An entropy bound for a polygonal well

(a) A particle in the plane has H = −∇² + N² (ħ²/2m = 1), where N = max[|x + 2y|, |3y − 3x|]. Enclose its lowest energy E₀.
(b) As in (a), with N = max[|3x − 3y|, |4x − y|, |x + 2y|].
(c) As in (a), with N = max[|3x − 3y|, |6x − y|, |x + 2y|].

Bounds are rounded outwards (lower ones down, upper ones up). Percentage gaps come from the rounded numbers as printed.

(a) Cut the polygon N ≤ 1 into triangles from the origin, which come in opposite pairs. Half of the polygon's sides are
  x + 2y = 1 from (5/9, 2/9) to (1/9, 4/9): area 1/9, |∇N|² = 5
  3y − 3x = 1 from (1/9, 4/9) to (−5/9, −2/9): area 1/9, |∇N|² = 18
So its area is A = 2(1/9 + 1/9) = 4/9, and |∇N|² has the mean μ = 2(5/9 + 2)/(4/9) = 23/2.

The logarithmic Sobolev inequality and Gibbs's principle give βE₀ ≥ 2 + ln(πβ/Z) for every β > 0, where Z = ∫exp(−βN²) = A/β. The best β makes the right side 2. The logarithmic Sobolev bound is E₀ ≥ 2√(π/A) = 2√(9π/4) = 3√π > 5.31.

A maximum exceeds an average, so N² ≥ (1/4)(x + 2y)² + (3/4)(3y − 3x)² = 7x² − 25xy/2 + 31y²/4. With that oscillator's matrix M, E₀ ≥ √(tr M + 2√det M) = √(59/4 + 2√(243/16)) = √(59/4 + 9√3/2) > 4.74, which is worse.

The state exp(−aN²/2) has the energy μa + 1/a. The best width of the trial state gives E₀ ≤ 2√μ = 2√(23/2) = √46 < 6.79.

So 5.31 ≤ E₀ ≤ 6.79, a gap of 22% of the upper bound. A grid gives about 5.81 (uncertified).

(b) Half of the polygon's sides are
  3x − 3y = 1 from (−1/9, −4/9) to (2/9, −1/9): area 1/18, |∇N|² = 18
  4x − y = 1 from (2/9, −1/9) to (1/3, 1/3): area 1/18, |∇N|² = 17
  x + 2y = 1 from (1/3, 1/3) to (1/9, 4/9): area 1/18, |∇N|² = 5
So its area is A = 2(1/18 + 1/18 + 1/18) = 1/3, and |∇N|² has the mean μ = 2(1 + 17/18 + 5/18)/(1/3) = 40/3.

The logarithmic Sobolev bound is E₀ ≥ 2√(π/A) = 2√(3π) = 2√3·√π > 6.13.

A maximum exceeds an average, so N² ≥ (1/2)(3x − 3y)² + (1/2)(4x − y)² = 25x²/2 − 13xy + 5y². With that oscillator's matrix M, E₀ ≥ √(tr M + 2√det M) = √(35/2 + 2√(81/4)) = √106/2 > 5.14, which is worse.

The best width of the trial state gives E₀ ≤ 2√μ = 2√(40/3) = 4√30/3 < 7.31.

So 6.13 ≤ E₀ ≤ 7.31, a gap of 16% of the upper bound. A grid gives about 6.57 (uncertified).

(c) Half of the polygon's sides are
  3x − 3y = 1 from (−1/9, −4/9) to (2/15, −1/5): area 11/270, |∇N|² = 18
  6x − y = 1 from (2/15, −1/5) to (3/13, 5/13): area 19/390, |∇N|² = 37
  x + 2y = 1 from (3/13, 5/13) to (1/9, 4/9): area 7/234, |∇N|² = 5
So its area is A = 2(11/270 + 19/390 + 7/234) = 419/1755, and |∇N|² has the mean μ = 2(11/15 + 703/390 + 35/234)/(419/1755) = 9426/419.

The logarithmic Sobolev bound is E₀ ≥ 2√(π/A) = 2√(1755π/419) = 6√81705·√π/419 > 7.25.

A maximum exceeds an average, so N² ≥ (1/3)(3x − 3y)² + (2/3)(6x − y)² = 27x² − 14xy + 11y²/3. With that oscillator's matrix M, E₀ ≥ √(tr M + 2√det M) = √(92/3 + 2√50) = √(92/3 + 10√2) > 6.69, which is worse.

The best width of the trial state gives E₀ ≤ 2√μ = 2√(9426/419) = 2√3949494/419 < 9.49.

So 7.25 ≤ E₀ ≤ 9.49, a gap of 24% of the upper bound. A grid gives about 8.21 (uncertified).